Bounds on the spin states of two spin-3/2 ions joined by a ligand at 90°

The cluster has eight orbitals and 10 electrons, with model parameters in eV:
- ions A and B: orbitals d₁, d₂ and d₃ at ε = −8.8; U = 5, J = 0.8
- ligand L: orbitals x and y at ε = −8; U = 4, J = 0.8
Each atom has Σ εᵢnᵢ + U Σ nᵢ↑nᵢ↓, plus Kanamori's (U − 5J/2)nᵢnⱼ − 2J Sᵢ·Sⱼ + J(c†ᵢ↑c†ᵢ↓cⱼ↓cⱼ↑ + h.c.) for each pair of its orbitals. The hopping −t Σσ (c†ᵢσ cⱼσ + h.c.) has t = 0.85 for A(d₁)–L(x), A(d₁)–L(y) and B(d₁)–L(y); t = −0.85 for B(d₁)–L(x); t = 0.1 for A(d₁)–B(d₁).

E(S) is this finite model's lowest energy with total spin S, measured from −53.2 eV, the rounded minimum without hopping. Which spin is lowest, and how much of the Hilbert space does a proof need?

Bounds are rounded outwards (lower ones down, upper ones up, after a tiny safety margin that can shift even round values). Differences and percentages come from the printed numbers.

Write n(s) for an atom with n electrons and spin s. The atomic multiplets used below are
- A and B: 2(1) at −15; 2(0) at −13.4; 3(3/2) at −18.6; 3(1/2) at −16.2; 4(1) at −15.6; 4(0) at −14
- L: 2(1) at −14.4; 2(0) at −12.8 and −11.2; 3(1/2) at −16; 4(0) at −16

Sort the states of spin S into classes by the multiplet on each atom, merging classes that differ by a symmetry of the bond pattern. If a state's parts have lengths xₖ, then ⟨H⟩ ≥ Σ fₖxₖ² − 2Σ τₖₗxₖxₗ, where fₖ is class k's atomic energy and τₖₗ, for l < k, is the norm of the hopping between two classes. So this comparison matrix's lowest eigenvalue bounds E(S) from below. H also conserves the parity of the electron count in each of {A(d₁), L(x), L(y), B(d₁)}, A(d₂), A(d₃), B(d₂) and B(d₃), so each parity sector can have its own matrix, and E(S) is at least the least of their bounds. Numerically a lowest state lies in (even, odd, odd, odd, odd) for S = 0 and 3. There the matrix has 13 classes for S = 0 and three classes for S = 3. Hopping within a class lowers f by the amount shown.

class | A L B | f | τ to earlier rows, S = 0 | τ to earlier rows, S = 3 | x² at the bound, S = 3 | true weight
1 | 3(3/2) 4(0) 3(3/2) | 0 | – | – | 0.794 | 0.801
2 | 4(1) 3(1/2) 3(3/2) | 3 | 1.70 to 1, 0.0333 within | 1.70 to 1, 0.100 within | 0.198 | 0.191
3 | 3(1/2) 4(0) 3(1/2) | 4.8 | – | no such state | – | –
4 | 4(1) 3(1/2) 3(1/2) | 5.4 | 0.0943 to 2, 1.70 to 3, 0.0333 within | no such state | – | –
5 | 4(1) 4(0) 2(1) | 6.6 | 0.163 to 1, 1.39 to 2, 0.115 to 3, 0.981 to 4 | no such state | – | –
6 | 4(0) 3(1/2) 3(1/2) | 7 | 1.70 to 3, 0.100 to 4, 0.100 within | no such state | – | –
7 | 4(1) 2(1) 4(1) | 7.6 | 0.981 to 2, 1.39 to 4 | 1.70 to 2 | 0.008 | 0.008
8 | 4(1) 2(0) 4(1) | 9.2 | 1.39 to 2, 0.981 to 4 | no such state | – | –
9 | 4(1) 2(1) 4(0) | 9.2 | 1.20 to 4, 1.20 to 6 | no such state | – | –
10 | 4(0) 4(0) 2(0) | 9.8 | 0.200 to 3, 1.70 to 6 | no such state | – | –
11 | 4(1) 2(0) 4(1) | 10.8 | 1.39 to 2, 0.981 to 4 | no such state | – | –
12 | 4(0) 2(0) 4(0) | 12.4 | 1.70 to 6 | no such state | – | –
13 | 4(0) 2(0) 4(0) | 14 | 1.70 to 6 | no such state | – | –

With their entries unrounded, the matrices' lowest eigenvalues are at least −0.9666 and −0.8485. Next, keep all states below a cut in f. Alone they give an upper bound. Keeping their coupling to the rest, whose own block is replaced by floors from its comparison matrix, gives a lower bound. For S = 3 the cuts keep 1, 1, 13 and 22 of 28 states. The last row is a verified diagonalization, and the others took 22 s in all.

method | E(0) | E(1) | E(2) | E(3)
classes by charge alone | ≥ −1.7578 | ≥ −1.7682 | ≥ −1.4304 | ≥ −0.8758
classes by multiplet | ≥ −1.0413 | ≥ −1.6217 | ≥ −1.4699 | ≥ −0.8758
classes by multiplet and parity | ≥ −0.9666 | ≥ −1.2042 | ≥ −1.1877 | ≥ −0.8485
cut at 1 eV | [−0.967, 0.001] | [−1.205, 0.001] | [−1.188, 0.001] | [−0.849, 0.001]
cut at 3 eV | [−0.967, 0.001] | [−1.205, 0.001] | [−1.188, 0.001] | [−0.849, 0.001]
cut at 6 eV | [−0.895, −0.767] | [−0.901, −0.767] | [−0.8279, −0.7675] | [−0.8295, −0.7676]
cut at 10 eV | [−0.8262, −0.8261] | [−0.8268, −0.8266] | [−0.8279, −0.8278] | [−0.8295, −0.8294]
all states | [−0.82620, −0.82619] | [−0.82675, −0.82674] | [−0.82785, −0.82784] | [−0.82950, −0.82949]

For S = 3 the multiplet bound in the sector shown misses the last row's upper end by 0.01901 eV, or 2.3% of |E(3)|, which measures the gain from hopping. Making the true state's couplings between classes all negative changes nothing, so the slack comes from its parts not attaining the norms and floors. Finer classes needn't help: for S = 2, splitting the charge classes by multiplet lowers the bound. The ground state is a septet, and the quintet is 1.64 to 1.66 meV higher. Given its upper bound, the rows down to the cut at 10 eV already exclude the other spins shown. Comparing the bounds by multiplet and parity with each other would wrongly favour S = 1. Successive intervals from S = 0 are in the ratio 1 : 2.00 : 3.00, where a Heisenberg coupling gives 1 : 2 : 3 and pure double exchange gives equal ones.

With every hopping scaled, the bound by multiplet and parity and a numerical eigenvector give these brackets.

factor | E(0) | E(1) | E(2) | E(3) | width/|E(3)|
0.25 | [−0.0611, −0.0596] | [−0.0621, −0.0596] | [−0.0621, −0.0595] | [−0.05999, −0.05950] | 0.82%
0.5 | [−0.245, −0.230] | [−0.261, −0.230] | [−0.263, −0.230] | [−0.2338, −0.2302] | 1.6%
1.5 | [−2.116, −1.637] | [−3.058, −1.639] | [−2.750, −1.643] | [−1.693, −1.649] | 2.7%
2 | [−3.615, −2.572] | [−6.168, −2.576] | [−4.625, −2.584] | [−2.665, −2.595] | 2.7%